13 strictly correlated electrons in a power-law dot with a dome-shaped core

In the continuous plane, 13 electrons have a density ρ that is the sum of a part ∝ √(1 − r²/4) for r < 2, holding 3, and a part ∝ (1 + r²/16)⁻⁴, holding 10. Pairs at distance d repel with w = 1/√(d² + 1). V is the least mean repulsion of any plan, a joint distribution of the 13 positions with density ρ.

Bounds on V are rounded outwards (lower ones down, upper ones up), and percentages come from the printed numbers unless stated otherwise.

A first bound uses only ∫r²ρ = 3·1.6 + 10·8 = 84.8. As Σ_{i<j} d² = 13Σ|r_i|² − |Σr_i|², the mean d² of the 78 pairs is at most (1/6)·84.8 ≈ 14.1, and since w is falling and convex in d², V is at least 78 times w at that d²: V ≥ 20.0.

Upper bounds. The mean number N(r) within r is 1, 2, … at r = 0.587, 0.846, 1.06, 1.25, 1.43, 1.61, 1.80, 2.04, 2.39, 2.81, 3.37, 4.30. Cut ρ into 2600 thin annuli of equal weight, deal them into 200 equally likely configurations, optimize each one's angles and rotate it at random. Placing electrons at N(r) = t, 1 + t, 2 + t, … for 0 < t < 1 gives V ≤ 28.3202, the zigzag t, 2 − t, 2 + t, 4 − t, 4 + t, … gives 28.2913, and annealing the deal gives 28.2833 (11 s).

Lower bounds. Suppose w ≥ g = u(r) + u(r′) + Σ_{l≤L} K_l(r, r′) cos lθ at all radii and mutual angles θ, where each kernel K_l is positive semidefinite. Summed over all pairs and self-pairs, its term is a sum of squared multipole moments, which average at least those of ρ (zero for l > 0). So V ≥ 12∫ρu + ½∬ρρK₀ − ½Σ∫ρK_l(r, r). A semidefinite program finds g in 20 radial splines, and interval arithmetic checks it everywhere, lowering it slightly where needed. Gaps to the best plan are relative to its repulsion:
L | unknowns | V ≥ | gap | time | g at r = r′ = 1.7
0 | 210 | 21.6425 | 23% | 6 s | 0.282
1 | 420 | 26.4394 | 6.5% | 12 s | 0.382 + 0.136 cos θ
2 | 630 | 27.7522 | 1.9% | 16 s | 0.428 + 0.197 cos θ + 0.051 cos 2θ
3 | 840 | 28.1366 | 0.52% | 15 s | 0.450 + 0.228 cos θ + 0.075 cos 2θ + 0.020 cos 3θ
4 | 1050 | 28.2385 | 0.16% | 21 s | 0.461 + 0.244 cos θ + 0.086 cos 2θ + 0.029 cos 3θ + 0.007 cos 4θ
6 | 1470 | 28.2580 | 0.089% | 27 s | 0.466 + 0.252 cos θ + 0.093 cos 2θ + 0.034 cos 3θ + 0.011 cos 4θ + 0.003 cos 5θ
8 | 1890 | 28.2584 | 0.088% | 48 s | 0.466 + 0.252 cos θ + 0.094 cos 2θ + 0.034 cos 3θ + 0.011 cos 4θ + 0.002 cos 5θ
Terms of g under 0.0005 in size are left out.

So 28.2584 ≤ V ≤ 28.2833. What follows is uncertified. In the best plan, multipole fluctuations account for 3% of the unrounded gap (l = 0), 10% (l = 1), 5% (l = 2), 4% (l = 4) and 2% (l = 5). The rest is any other l, w − g on the plan's pairs, and discretization.

The bound's derivative approximates the Kantorovich potential v = δV/δρ; a trap −v would balance the repulsion. The last three columns are averages over the best plan, for an electron at r and for the count within r:
r | N(r) | ρ | v − v(6.6) | outward force | distance to nearest neighbour | count's variance
0.26 | 0.20 | 0.94 | 4.37 | 0.24 | 1.0 | 0.2
0.45 | 0.60 | 0.92 | 4.30 | 0.42 | 1.0 | 0.2
0.83 | 1.93 | 0.83 | 4.07 | 0.75 | 1.1 | 0.4
1.1 | 3.22 | 0.74 | 3.84 | 0.95 | 1.1 | 0.3
1.3 | 4.28 | 0.67 | 3.64 | 1.1 | 1.1 | 0.5
1.6 | 5.95 | 0.54 | 3.31 | 1.2 | 1.2 | 0.3
1.8 | 7.00 | 0.44 | 3.07 | 1.2 | 1.3 | 0.4
2.2 | 8.47 | 0.21 | 2.61 | 1.1 | 1.5 | 0.7
2.7 | 9.76 | 0.13 | 2.08 | 0.99 | 1.8 | 0.3
3.4 | 11.04 | 0.068 | 1.47 | 0.77 | 2.2 | 0.5
5 | 12.41 | 0.014 | 0.540 | 0.43 | 3.4 | 0.2
6.6 | 12.81 | 0.0031 | 0 | 0.26 | 4.9 | 0.2

How closely the rounded series for g follow w at r = r′ = 1.7 (rounded and not yet lowered, they can slightly exceed it):
θ | w | L = 1 | L = 2 | L = 4 | L = 8
15° | 0.914 | 0.513 | 0.662 | 0.795 | 0.821
30° | 0.751 | 0.500 | 0.624 | 0.712 | 0.724
45° | 0.609 | 0.478 | 0.567 | 0.606 | 0.608
60° | 0.507 | 0.450 | 0.501 | 0.508 | 0.507
75° | 0.435 | 0.417 | 0.435 | 0.433 | 0.433
90° | 0.384 | 0.382 | 0.377 | 0.382 | 0.383
105° | 0.348 | 0.347 | 0.333 | 0.347 | 0.347
120° | 0.322 | 0.314 | 0.304 | 0.322 | 0.321
150° | 0.291 | 0.264 | 0.283 | 0.289 | 0.291
180° | 0.282 | 0.246 | 0.282 | 0.281 | 0.283

Each program's dual is a relaxed pair distribution. In any plan 13 + 2⟨Σ_{i<j} cos lθ⟩ is a mean square, but these distributions need to keep it nonnegative only for l ≤ L:
l | L = 1 | L = 2 | L = 4 | L = 8 | plan
1 | 0.1 | 0.3 | 0.3 | 0.1 | 0.1
2 | −135 | 0.9 | 1.6 | 1.9 | 2.0
3 | 46 | −123 | 0.7 | 0.4 | 0.3
4 | 145 | 60 | 9 | 9 | 10
5 | −38 | 21 | −54 | 4 | 4
6 | −95 | 111 | 74 | 4 | 10